Hydrogen in a spherical cavity with a screening cloud and a Robin wall: Temple and Lehmann bounds

In atomic units, H = −½∇² − 1/r + 0.5 − (1/54)r² acts in the 3D continuum region r < 3, with ∂ψ/∂r = 0.25ψ at r = 3. The terms after the first two are the potential of a uniform cloud of charge −1 that fills the ball. Enclose E, the lowest level with ℓ = 1. Levels are counted within that sector.

Bounds, including intermediate ones, are rounded outwards (lower ones down, upper ones up). Gaps and percentages come from the printed numbers.

If E < ρ ≤ E₂, the second level, then (H − E)(H − ρ) ≥ 0. That gives Temple's E ≥ ⟨H⟩ − variance/(ρ − ⟨H⟩) whenever ⟨H⟩ < ρ. A polynomial with one node whose local energy Hψ/ψ is proved to exceed 1.58 shows that E₂ does too. Rounding down, take ρ = 1.5.

Put r = 3x and write the radial function as r f(x). On 0 < x < 1,
  Hf = [−x f″ − 4f′ − (6 − 9x + 3x³)f]/(18x).
The measure is x⁴ dx, and f needs f′(1) = −(1/4)f(1). The first three basis functions are
  f₁ = 5 − x,  Hf₁ = −(13/9)/x + 17/6 − ½x − (5/6)x² + (1/6)x³
  f₂ = 9x − 5x²,  Hf₂ = −2/x − 2/9 + (37/6)x − (5/2)x² − (3/2)x³ + (5/6)x⁴
  f₃ = 13x² − 9x³,  Hf₃ = −65/9 + (14/3)x + (19/2)x² − (9/2)x³ − (13/6)x⁴ + (3/2)x⁵
i, j | ⟨fᵢ, fⱼ⟩ | ⟨fᵢ, Hfⱼ⟩ | ⟨Hfᵢ, Hfⱼ⟩
1, 1 | 73/21 | 709/7560 | 7699/374220
1, 2 | 183/56 | 13/120 | 51479/997920
2, 2 | 781/252 | 379/2310 | 2904233/19459440
1, 3 | 85/28 | 134/1155 | 39251/589680
2, 3 | 209/72 | 3799/18480 | 113123/505440
3, 3 | 1357/495 | 11369/40040 | 3823441/9729720

Alone, f₁ has ⟨H⟩ = 709/26280 ≈ 0.026979 and variance 0.005191. Subtracting 0.005191/1.473 ≈ 0.003524 gives E ≥ 0.02345.
The 2×2 secular equation 792495ε² − 1282136ε + 30603 = 0 has roots 0.024232 and 1.5937 (rounded up), so E ≤ 0.024232. Lehmann's vector, which maximizes the Temple bound, is near
  f = 3f₁ − f₂ = 15 − 12x + 5x²,
  Hf = −(7/3)/x + 157/18 − (23/3)x + 2x³ − (5/6)x⁴,
with ⟨H⟩ = 9927/409640 ≈ 0.024233 and variance 0.001097. Subtracting 0.001097/1.476 ≈ 0.000743 gives E ≥ 0.023490.
The 3×3 secular equation ε³ − 5.92869ε² + 6.99650ε − 0.164530 ≈ 0 has roots 0.024003, 1.5880 and 4.3168 (rounded up), so E ≤ 0.024003. Lehmann's vector is near
  f = 11f₁ − 7f₂ + 2f₃ = 55 − 74x + 61x² − 18x³,
  Hf = −(17/9)/x + 329/18 − (118/3)x + (82/3)x² + (10/3)x³ − (61/6)x⁴ + 3x⁵,
with ⟨H⟩ ≈ 0.0240644 and variance 1.158e-4. Subtracting 1.158e-4/1.476 ≈ 0.0000785 gives E ≥ 0.0239859.

More polynomials close the gap, which is given relative to Δ = E₂ − E ≈ 1.56:
functions | Ritz upper | Temple with Ritz's vector | Lehmann lower | gap/Δ | seconds
1 | 0.0270 | 0.0234 | 0.0234 | 0.0023 | 0.002
2 | 0.02424 | 0.02349 | 0.02353 | 4.6e-4 | 0.002
3 | 0.024003 | 0.023982 | 0.023986 | 1.1e-5 | 0.003
4 | 0.0239996 | 0.0239981 | 0.0239982 | 9.0e-7 | 0.004
6 | 0.023999394323 | 0.023999394254 | 0.023999394267 | 3.6e-11 | 0.009

At ρ = 1.5, raising the lower bound from 0.023986 to 0.023999394267 closes 79% of the 3-function gap.

The sector's lowest level of H + g/r is concave in g, with slope ⟨1/r⟩. Local-energy bounds put it above 0.06730 at g = 0.1, above −0.01953 at g = −0.1 and below 0.02400 at g = 0. The two chords give 0.4330 ≤ ⟨1/r⟩ ≤ 0.4353.